Testing a local energy checked on a grid for a three-term power-law potential in two dimensions

(a) A particle in two dimensions has H = −∇² + V with V = 2r⁴ + r/4 + 12/r² (ħ²/2m = 1). E₀ is its lowest energy with angular momentum ℓ = 2. Writing ψ = r²e^(2iθ)f(r) makes f a radial function in 6 dimensions, with ∇²f = f″ + 5f′/r and weight r⁵. Let C be the least value of Hξ/ξ at r = 1, 2 and 3, where ξ > 0 stands for f and has −ξ′/ξ = 4r − 3. Prove or refute the claim E₀ ≥ C.
(b) As in (a), with V = 2r⁴ + 2r + 12/r² and −ξ′/ξ = 4r − 5/2.
(c) As in (a), with V = 2r⁴ + 4r + 12/r² and −ξ′/ξ = 5r − 4.

Bounds are rounded outwards (lower ones down, upper ones up). Gaps and percentages come from the rounded numbers as printed.

(a) The local energy is 2r⁴ + r/4 + 12/r² + (24 − 15/r) − (16r² − 24r + 9) = 2r⁴ − 16r² + 97r/4 + 15 − 15/r + 12/r², with the values
  r = 1: 2 − 16 + 97/4 + 15 − 15 + 12 = 89/4
  r = 2: 32 − 64 + 97/2 + 15 − 15/2 + 3 = 27
  r = 3: 162 − 144 + 291/4 + 15 − 5 + 4/3 = 1225/12
so C = 89/4 = 22.25. But at r = 3/2 it is 81/8 − 36 + 291/8 + 15 − 10 + 16/3 = 125/6, which is lower, so Barta's inequality with ξ does not give C.

The state f = r² e^(−a²r²/2) has ⟨rⁿ⁺²⟩/⟨rⁿ⟩ = (n + 10)/(2a²) and ⟨r⟩ = 315√π/(256a), and kinetic energy 2a². So ⟨H⟩ = 2a² + 60/a⁴ + 315√π/(1024a) + 3a², which has a minimum near a = 1.70, and a = 5/3 gives E₀ ≤ 50/9 + 972/125 + 189√π/1024 + 25/3 < 22.00. That is less than C, so the claim is false.

A valid lower bound. For real W(r), integrating ‖f′ + Wf‖² by parts gives H = A†A + U, with A = d/dr + W and U = V + div W − W², where div W = W′ + 5W/r (it is enough to treat f that vanish near r = 0). As A†A ≥ 0, E₀ ≥ inf U, and a number lies under U if the difference can be written with no negative term. With W = br + a, U = 2r⁴ − b²r² + (1/4 − 2ab)r + 6b − a² + 5a/r + 12/r², and inf U is largest near a = −4.36 and b = 4.93. For W = 49r/10 − 108/25,
  div W = 147/5 − 108/(5r) and W² = 2401r²/100 − 5292r/125 + 11664/625
  U = 2r⁴ − 2401r²/100 + 21293r/500 + 6711/625 − 108/(5r) + 12/r²
  r²(U − 54089/2500) = 2r⁶ − 2401r⁴/100 + 21293r³/500 − 5449r²/500 − 108r/5 + 12 = (r − 3/2)²[r(r − 1)²(2r + 10) + (749/100)(r − 3111/3745)² + 45566/468125] + (303/2000)(r − 1)² ≥ 0
so E₀ ≥ 54089/2500 > 21.63.

So 21.63 ≤ E₀ ≤ 22.00, a gap of 4.1% of the height above the bottom of the well (9.06). Numerically (uncertified) E₀ ≈ 21.840. On the same scale the lower bound misses it by 2.3%, and the upper by 1.8%. C = 22.25 lies above the numerical E₀ by 4.5% of that scale.

(b) The local energy is 2r⁴ + 2r + 12/r² + (24 − 25/(2r)) − (16r² − 20r + 25/4) = 2r⁴ − 16r² + 22r + 71/4 − 25/(2r) + 12/r², with the values
  r = 1: 2 − 16 + 22 + 71/4 − 25/2 + 12 = 101/4
  r = 2: 32 − 64 + 44 + 71/4 − 25/4 + 3 = 53/2
  r = 3: 162 − 144 + 66 + 71/4 − 25/6 + 4/3 = 1187/12
so C = 101/4 = 25.25. But at r = 3/2 it is 81/8 − 36 + 33 + 71/4 − 25/3 + 16/3 = 175/8, which is lower, so Barta's inequality with ξ does not give C.

The state f = r² e^(−a²r²/2) has ⟨rⁿ⁺²⟩/⟨rⁿ⟩ = (n + 10)/(2a²) and ⟨r⟩ = 315√π/(256a), and kinetic energy 2a². So ⟨H⟩ = 2a² + 60/a⁴ + 315√π/(128a) + 3a², which has a minimum near a = 1.72, and a = 7/4 gives E₀ ≤ 49/8 + 15360/2401 + 45√π/32 + 147/16 < 24.21. That is less than C, so the claim is false.

A valid lower bound. With W = br + a, U = 2r⁴ − b²r² + (2 − 2ab)r + 6b − a² + 5a/r + 12/r², and inf U is largest near a = −4.25 and b = 4.95. For W = 74r/15 − 127/30,
  div W = 148/5 − 127/(6r) and W² = 5476r²/225 − 9398r/225 + 16129/900
  U = 2r⁴ − 5476r²/225 + 9848r/225 + 10511/900 − 127/(6r) + 12/r²
  r²(U − 239/10) = 2r⁶ − 5476r⁴/225 + 9848r³/225 − 10999r²/900 − 127r/6 + 12 = (r − 3/2)²[(r − 1)²(2r² + 10r + 83/90) + (156/25)(r − 5/6)²] + (7/40)(r − 1)² ≥ 0
so E₀ ≥ 239/10 = 23.9.

So 23.90 ≤ E₀ ≤ 24.21, a gap of 3.4% of the height above the bottom of the well (9.24). Numerically (uncertified) E₀ ≈ 24.089. On the same scale the lower bound misses it by 2.0%, and the upper by 1.3%. C = 25.25 lies above the numerical E₀ by 13% of that scale.

(c) The local energy is 2r⁴ + 4r + 12/r² + (30 − 20/r) − (25r² − 40r + 16) = 2r⁴ − 25r² + 44r + 14 − 20/r + 12/r², with the values
  r = 1: 2 − 25 + 44 + 14 − 20 + 12 = 27
  r = 2: 32 − 100 + 88 + 14 − 10 + 3 = 27
  r = 3: 162 − 225 + 132 + 14 − 20/3 + 4/3 = 233/3
so C = 27. But at r = 3/2 it is 81/8 − 225/4 + 66 + 14 − 40/3 + 16/3 = 207/8, which is lower, so Barta's inequality with ξ does not give C.

The state f = r² e^(−a²r²/2) has ⟨rⁿ⁺²⟩/⟨rⁿ⟩ = (n + 10)/(2a²) and ⟨r⟩ = 315√π/(256a), and kinetic energy 2a². So ⟨H⟩ = 2a² + 60/a⁴ + 315√π/(64a) + 3a², which has a minimum near a = 1.75, and a = 7/4 gives E₀ ≤ 49/8 + 15360/2401 + 45√π/16 + 147/16 < 26.695. That is less than C, so the claim is false.

A valid lower bound. With W = br + a, U = 2r⁴ − b²r² + (4 − 2ab)r + 6b − a² + 5a/r + 12/r², and inf U is largest near a = −4.14 and b = 4.98. For W = 99r/20 − 41/10,
  div W = 297/10 − 41/(2r) and W² = 9801r²/400 − 4059r/100 + 1681/100
  U = 2r⁴ − 9801r²/400 + 4459r/100 + 1289/100 − 41/(2r) + 12/r²
  r²(U − 1321/50) = 2r⁶ − 9801r⁴/400 + 4459r³/100 − 1353r²/100 − 41r/2 + 12 = (r − 3/2)²[r(r − 1)²(2r + 10) + (2799/400)(r − 1589/1866)² + 4279/208992] + (3179/8400)(r − 81/68)² ≥ 0
so E₀ ≥ 1321/50 = 26.42.

So 26.420 ≤ E₀ ≤ 26.695, a gap of 2.9% of the height above the bottom of the well (9.45). Numerically (uncertified) E₀ ≈ 26.6210. On the same scale the lower bound misses it by 2.1%, and the upper by 0.78%. C = 27 lies above the numerical E₀ by 4.0% of that scale.